Raising a lower bound with cutting planes, one fixed square at a time: one C–C π bond of vinyl fluoride with its C1–C2 bond stretched to 1.50 Å

Vinyl fluoride (C₂H₃F, SMILES C=CF, with its heavy atoms numbered from the left), with its C1–C2 bond stretched from 1.31 to 1.50 Å. We keep 2 electrons in 2 localized RHF/cc-pVDZ orbitals, and freeze the other 22. Filled in the mean field: 1 = π(C1–C2). Empty: 2 = π*(C1–C2).

Let a_p and b_p remove an up and a down electron from orbital p, and E_pq = a_p†a_q + b_p†b_q. Then H = Σ h_pq E_pq + ½ Σ (pq|rs) (E_pq E_rs − δ_qr E_ps) is defined by these rounded integrals, with h_pq = h_qp and (pq|rs) = (qp|rs) = (rs|pq). Any others are set to zero. That can drop small repulsion integrals. With that and the rounding, this H is only a model of the active space. Energies are in millihartree.
h11 = −798, h22 = −556, h12 = −3
(11|11) = 431, (11|22) = 442, (22|22) = 480
(12|12) = 137
(11|12) = 3, (22|12) = −17

E₀ is the lowest energy of this finite-basis H for 2 electrons with total spin 0. ⟨H⟩ is linear in the moments γ_pq = ⟨E_pq⟩ and Γ(pq|rs) = ⟨E_pq E_rs⟩ − δ_qr γ_ps, the spin-free one- and two-electron reduced density matrices (RDMs). As H is real, we can take the state to be real, with γ_pq = γ_qp and Γ(pq|rs) = Γ(rs|pq) = Γ(qp|sr). Minimizing ⟨H⟩ over all values of the moments that meet a chosen set of necessary conditions is a semidefinite program, and gives a lower bound (the variational 2-RDM method, or bootstrap).

Our operators are the excitations E_pq, the triplet excitations M_pq = √6 b_p†a_q, the singlet pairs S_pq = b_q a_p + b_p a_q, the triplet pairs T_pq = √6 a_q a_p, the hole pairs S† and T†, and c_p = √2 a_p and c†. The square roots only clear fractions. Averaging a state over all directions of its spin leaves γ and Γ unchanged, so we always do so, for trial states too. Then γ and Γ determine the averages of our operators' products. Normal ordering gives
⟨E_pq†E_rs⟩ = δ_pr γ_qs + Γ(qp|rs)
⟨M_pq†M_rs⟩ = 3δ_pr γ_qs − Γ(qp|rs) − 2Γ(qs|rp)

The N-representability conditions that we impose are:
- Sum rules, two for the number of electrons and one for the total spin: R = Σ γ_pp − 2, R_pq = Σ_r Γ(pq|rr) − γ_pq and V_pq = Σ_r Γ(pr|rq) − γ_pq are zero.
- Box bounds: 0 ≤ γ_pp ≤ 2, 0 ≤ Γ(pp|qq) ≤ 4, and any other γ is within ±1 and Γ within ±2.
- ⟨A†A⟩ ≥ 0 for each single operator A above.
- The square O†O has ⟨O†O⟩ ≥ 0 for every real combination O of the operators in a chosen basis, so that their moment matrix ⟨A†B⟩ is positive semidefinite. It has a block for each type of operator, and the constant 1 counts as type E. Complete blocks give the P (S, T), Q (S†, T†) and G (E, M) conditions. With only two electrons, P alone would already be exact.

This H is small enough to diagonalize, so we do that first. To make a trial state, we take the main kets of the exact lowest state, and optimize and round their amplitudes. This trial state, which we don't normalize, gives an upper bound. In its kets, pq creates the singlet pair a_p†b_q† + a_q†b_p†, and pp creates a_p†b_p†.
ψ = 20|11⟩ − 5|22⟩
Its energy is U ≈ −1198.118, and its correlation energy, counted from its first ket, is 33. The orbitals hold 1.88 and 0.12 electrons. By the gap we mean U minus the lower bound, and by a gain or loss a rise or fall of the lower bound. We also solve with complete blocks beforehand, and use that bound and E₀ to judge our progress and decide when to stop.

We start with an empty basis. The bound is then −1519.

Instead of enlarging the basis, we now add cutting planes: single conditions ⟨O†O⟩ ≥ 0, in which O has up to 4 terms with fixed coefficients. The problem is then a linear program. The most violated cut on a few operators is the lowest eigenvector of their moment matrix at the minimizer. We also try 1 − θ times that matrix plus θ times the trial state's, which favours an O that nearly annihilates ψ. The eigenvectors are scaled and rounded to integers.

If the square averages to −v at the minimizer and to s in ψ, then moving the minimizer a fraction v/(v + s) of the way to ψ satisfies the cut. So its gain has the ceiling gap × v/(v + s). At each step we search all the operators, in the basis or not, for small sets that give a violated cut, and shortlist up to ten by cheap estimates that use ψ. We make their cuts for θ = 0, 0.5, 0.8 and 0.95, and discard any that the minimizer satisfies. We try the rest by solving again, and keep the best. Those that we show or work through are picked afterwards: the winner, and a random sample that favours cuts from the same set. Choices are made before rounding, and ties or very near ties are broken arbitrarily. Gains, losses and computed bounds follow from the rounded gaps, so a very small gain or loss shows as zero. Moments, matrix entries, weights and other diagnostics are each rounded from unrounded values, so they can disagree in the last digits, or show as zero when small. Numbers are computed in floating point unless they are called proved. Proved bounds are rounded outwards, and the windows between them come from the printed numbers, as do percentages. By the minimizer we mean the optimal moments, taken near their analytic centre if they aren't unique.

The dual solution is a certificate: it writes ⟨H⟩ as the bound plus nonnegative terms, such as weighted squares. A term's slack is its value in ψ, so the slacks add up to the gap and show where the bound, or ψ, falls short. In a tight certificate, an operator's square can therefore have a large weight only if the operator nearly annihilates ψ. A certificate's split into squares isn't unique, so squares that we quote in different places can come from different splits.

Step 1. The gap is 321. We try 17 cuts, and show 6.
Terms with most slack, taking at most one from each block: 137(2 + Γ(12|12)) has 210; 40(2 − Γ(12|22)) has 80.
The minimizer has Γ(12|12) = −2 (−0.47 in ψ; coefficient 137 in ⟨H⟩, counting every term with this moment). For A = M12 and B = M21,
⟨A†A⟩ = 3γ22 − 2Γ(11|22) − Γ(12|21) = 0
⟨A†B⟩ = −3Γ(12|12) = 6, ⟨B†B⟩ = 3γ11 − 2Γ(11|22) − Γ(12|21) = 6
In ψ, these entries are 0.35294; 1.4118, 5.647.
θ | O | ⟨O†O⟩ | in ψ | ceiling | gain
0 | 2A − B | −18 | 1.4 | 298 | 206
0.8 | 3A − B | −30 | 0.4 | 317 | 228
0.95 | 4A − B | −42 | 0 | 321 | 240
0.5 | 2 E12 + E21 | −6.0 | 0.47 | 298 | 206
0.95 | 2 M11 − M12 | −24 | 0.4 | 316 | 80
0.95 | 4 S11† + S22† | −28 | 0 | 321 | 240
We keep the square of 4 M12 − M21. To see why M12 and M21 go together, note that M12|22⟩ = −M21|11⟩. These kets have amplitudes −5 and 20 in ψ, so they cancel in M12 − 0.25 M21. Its square averages to 0 in ψ, against 0.35 for M12 alone.

Step 2. The gap is 81.1. We try 12 cuts, and show 4.
Terms with most slack: 40(2 − Γ(12|22)) has 80.
The minimizer has Γ(11|12) = −1.46 (0.00 in ψ; coefficient 6 in ⟨H⟩) and γ12 = 0.54 (0.00 in ψ; coefficient −6 in ⟨H⟩). For A = M11 and B = M12,
⟨A†A⟩ = 3γ11 − 3Γ(11|11) = 0
⟨A†B⟩ = 3γ12 − 3Γ(11|12) = 6, ⟨B†B⟩ = 3γ22 − 2Γ(11|22) − Γ(12|21) = 0
In ψ, these entries are 0; 0, 0.35.
θ | O | ⟨O†O⟩ | in ψ | ceiling | gain
0 | A − B | −12 | 0.4 | 78 | 70.3
0.95 | 2A − B | −24 | 0.4 | 80 | 79.6
0.8 | M11 − M12 − M22 | −24 | 0.4 | 80 | 79.6
0.5 | S12 − S22 | −8.0 | 0.24 | 79 | 70.3
We keep the square of 2 M11 − M12.

Step 3. The gap is 1.482. We try 16 cuts, and show 7.
Terms with most slack: the square of M11 − 0.5 M12 with weight 13 has 1.18; 0.20(2 + Γ(12|12)) has 0.31.
The minimizer has γ11 = 1.07 (1.88 in ψ). For A = M11 and B = M12,
⟨A†A⟩ = 3γ11 − 3Γ(11|11) = 0
⟨A†B⟩ = 3γ12 − 3Γ(11|12) = 0.70, ⟨B†B⟩ = 3γ22 − 2Γ(11|22) − Γ(12|21) = 2.80
In ψ, these entries are 0; 0, 0.35.
θ | O | ⟨O†O⟩ | in ψ | ceiling | gain
0 | 4A − B | −2.8 | 0.35 | 1.32 | 0.350
0.8 | 5A − B | −4.2 | 0.35 | 1.37 | 0.350
0.95 | 10A − B | −11 | 0.4 | 1.43 | 0.350
0.95 | 7 M12 − 2 M21 | −18 | 0.4 | 1.45 | 0.300
0 | 4 M22 + M12 | −2.8 | 0.35 | 1.32 | 0.350
0.8 | 5 S12 − S22 | −2.8 | 0.24 | 1.37 | 0.350
0 | 4 S12† + S11† | −1.9 | 0.24 | 1.32 | 0.350
We keep the square of 4 M11 − M12.

Step 4. The gap is 1.132. We try 16 cuts, and show 7.
The minimizer has γ22 = 0 (0.12 in ψ). For A = E12 and B = E21,
⟨A†A⟩ = γ22 + Γ(12|21) = 0
⟨A†B⟩ = Γ(12|12) = −0.250, ⟨B†B⟩ = γ11 + Γ(12|21) = 2
In ψ, these entries are 0.11765; −0.4706, 1.8824.
θ | O | ⟨O†O⟩ | in ψ | ceiling | gain
0 | 7A + B | −1.5 | 1.1 | 0.65 | 0.319
0.5 | 5A + B | −0.50 | 0.12 | 0.91 | 0.440
0.8 | 9A + 2B | −1.0 | 0.12 | 1.01 | 0.486
0.95 | 29A + 7B | −3.5 | 0.12 | 1.09 | 0.526
0 | 7 M12 − M21 | −4.5 | 3.2 | 0.66 | 0.319
0 | 7 S22 + S11 | −3.0 | 2.1 | 0.67 | 0.319
0.95 | 29 S11† + 7 S22† | −7.0 | 0.24 | 1.09 | 0.526
We keep the square of 29 E12 + 7 E21. Note that E12|22⟩ = E21|11⟩. These kets have amplitudes −5 and 20 in ψ, so they cancel in E12 + 0.25 E21. Its square averages to 0 in ψ, against 0.12 for E12 alone.

Step 5. The gap is 0.606. We try 13 cuts, and show 6.
Terms with most slack: the square of M11 − 0.25 M12 with weight 27 has 0.59.
The minimizer has Γ(11|12) = −0.011 (0.000 in ψ; coefficient 6 in ⟨H⟩). For A = M11 and B = M12,
⟨A†A⟩ = 3γ11 − 3Γ(11|11) = 0
⟨A†B⟩ = 3γ12 − 3Γ(11|12) = 0.0427, ⟨B†B⟩ = 3γ22 − 2Γ(11|22) − Γ(12|21) = 0.34
In ψ, these entries are 0; 0, 0.35.
θ | O | ⟨O†O⟩ | in ψ | ceiling | gain
0 | 7A − B | −0.26 | 0.35 | 0.258 | 0.101
0.5 | 13A − B | −0.77 | 0.35 | 0.42 | 0.079
0.8 | 30A − B | −2.2 | 0.35 | 0.52 | 0.049
0 | 4 M12 − 3 M11 + 3 M22 − M21 | −1.6 | 0 | 0.61 | 0.000
0.8 | 30 S12 − S22 | −1.5 | 0.24 | 0.52 | 0.049
0.8 | 30 S12† + S11† | −1.5 | 0.24 | 0.52 | 0.049
We keep the square of 7 M11 − M12.

Step 6. The gap is 0.505. We try 13 cuts, and show 6.
The minimizer has γ22 = 0.04 (0.12 in ψ). For A = M12 and B = M21,
⟨A†A⟩ = 3γ22 − 2Γ(11|22) − Γ(12|21) = 0.1112
⟨A†B⟩ = −3Γ(12|12) = 0.9575, ⟨B†B⟩ = 3γ11 − 2Γ(11|22) − Γ(12|21) = 5.881
In ψ, these entries are 0.35294; 1.4118, 5.647.
θ | O | ⟨O†O⟩ | in ψ | ceiling | gain
0 | 6A − B | −1.6 | 1.4 | 0.269 | 0.080
0.5 | 5A − B | −0.91 | 0.35 | 0.36 | 0.108
0.8 | 13A − 3B | −3.0 | 0.35 | 0.45 | 0.134
0.5 | 5 E12 + E21 | −0.24 | 0.12 | 0.34 | 0.101
0 | 6 S22 + S11 | −1.1 | 0.94 | 0.272 | 0.080
0 | 6 S11† + S22† | −1.1 | 0.94 | 0.272 | 0.080
We keep the square of 13 M12 − 3 M21.

Step 7. The gap is 0.371. We try 14 cuts, and show 5.
Terms with most slack: the square of M11 − 0.14 M12 with weight 47 has 0.34.
The minimizer has γ22 = 0.109 (0.118 in ψ). For A = M12 and B = M21,
⟨A†A⟩ = 3γ22 − 2Γ(11|22) − Γ(12|21) = 0.32725
⟨A†B⟩ = −3Γ(12|12) = 1.3635, ⟨B†B⟩ = 3γ11 − 2Γ(11|22) − Γ(12|21) = 5.672
In ψ, these entries are 0.35294; 1.41176, 5.647.
θ | O | ⟨O†O⟩ | in ψ | ceiling | gain
0 | 21A − 5B | −0.22 | 0.35 | 0.143 | 0.006
0.5 | 22 M11 − M12 | −0.62 | 0.35 | 0.237 | 0.178
0.5 | 4 M12 − 3 M11 + 3 M22 − M21 | −0.92 | 0 | 0.37 | 0.000
0.5 | 22 S12 − S22 | −0.41 | 0.24 | 0.234 | 0.178
0.5 | 22 S12† + S11† | −0.41 | 0.24 | 0.234 | 0.178
We keep the square of 22 M11 − M12.

With 7 cuts, the bound is −1198.311 and the gap is 0.193. We stop here, because the gap meets our target of 0.231. We did try 8 more cuts, which would have gained up to 0.028, but we leave them out. These are the cuts' weights in the final certificate, and what each is now worth:
step | gain when added | weight now | loss if removed now
1 | 240 | 3.7 | 8.42
2 | 79.6 | 0 | 0.000
3 | 0.350 | 0 | 0.000
4 | 0.526 | 0 | 0.000
5 | 0.101 | 0.053 | 0.009
6 | 0.134 | 0.21 | 0.312
7 | 0.178 | 0.29 | 0.178
Putting the cuts' terms into the basis instead (5 more operators), so that the solver can choose the coefficients, leaves a gap of 0.139.

For comparison, we can always take the most violated cut that we find, with θ = 0. To offset the factors √6, we divide the violations in blocks M, T and T† by 3 before comparing them. That gives these cuts and gaps: S12 − S22 → 240.9; 2 S22 + S11 → 35.4; 4 S22 + S11 → 3.44; 3 S12 − 3 S22 − S11 → 3.44; 2 E12 + E11 + E21 → 3.44; 5 E12 + 2 E21 + E11 → 2.626; 2 S12 − S22 → 1.204. After as many cuts, the search above had 0.193.

Completing every block, which gives all of P, Q and G, would leave a gap of 0.139. Adding the T1 and T2 conditions as well, ⟨O†O + OO†⟩ ≥ 0 for every cubic O, would leave 0.139.

For a proof in whole numbers, we take the conditions that we chose, and leave out operators or split blocks wherever that loses little. We then search for whole numbers near their sum-of-squares certificate for 400⟨H⟩, by lattice reduction and simulated annealing, having found nothing good enough for 4⟨H⟩, 10⟨H⟩, 20⟨H⟩, 40⟨H⟩ or 100⟨H⟩.

Single squares, with |O|² = O†O: 1474|4 M12 − M21|² + 29|7 M11 − M12|² + 83|13 M12 − 3 M21|² + 112|22 M11 − M12|²
Sum rules: −239663 R + 158314 R11 − 13602 R12 + 96000 R22 + 94773 V11
Subtract the averages of all these from 400⟨H⟩. For example, these coefficients of 400⟨H⟩ split as follows:
γ11: −319200 = 173550 (single squares) − 492750 (sum rules)
γ12: −2400 = −16002 (single squares) + 13602 (sum rules)
γ22: −222400 = 113256 (single squares) − 335663 (sum rules) + 7 (remainder)
Γ(11|11): 86200 = −166887 (single squares) + 253087 (sum rules)
Γ(11|12): 2400 = 16002 (single squares) − 13602 (sum rules)
Γ(12|12): 54800 = 54798 (single squares) + 2 (remainder)
Γ(12|21): 54800 = −39973 (single squares) + 94773 (sum rules)
Γ(12|22): −13600 = −13602 (sum rules) + 2 (remainder)
Γ(22|22): 96000 = 96000 (sum rules)
The remainder is −479326 + 7γ22 + 2432Γ(11|22) + 2Γ(12|12) + 2Γ(12|22), which by the box bounds is at least −479334.
So E₀ ≥ −479334/400. The computed bound was −1198.311, so this shorter proof gives up 0.024.

With the trial state, we have proved −1198.335 ≤ E₀ ≤ −1198.117, a window of 0.218, or 0.66% of ψ's correlation energy. Our earlier diagonalization gave E₀ ≈ −1198.257, so the lower bound is off by 0.078 and the upper by 0.140.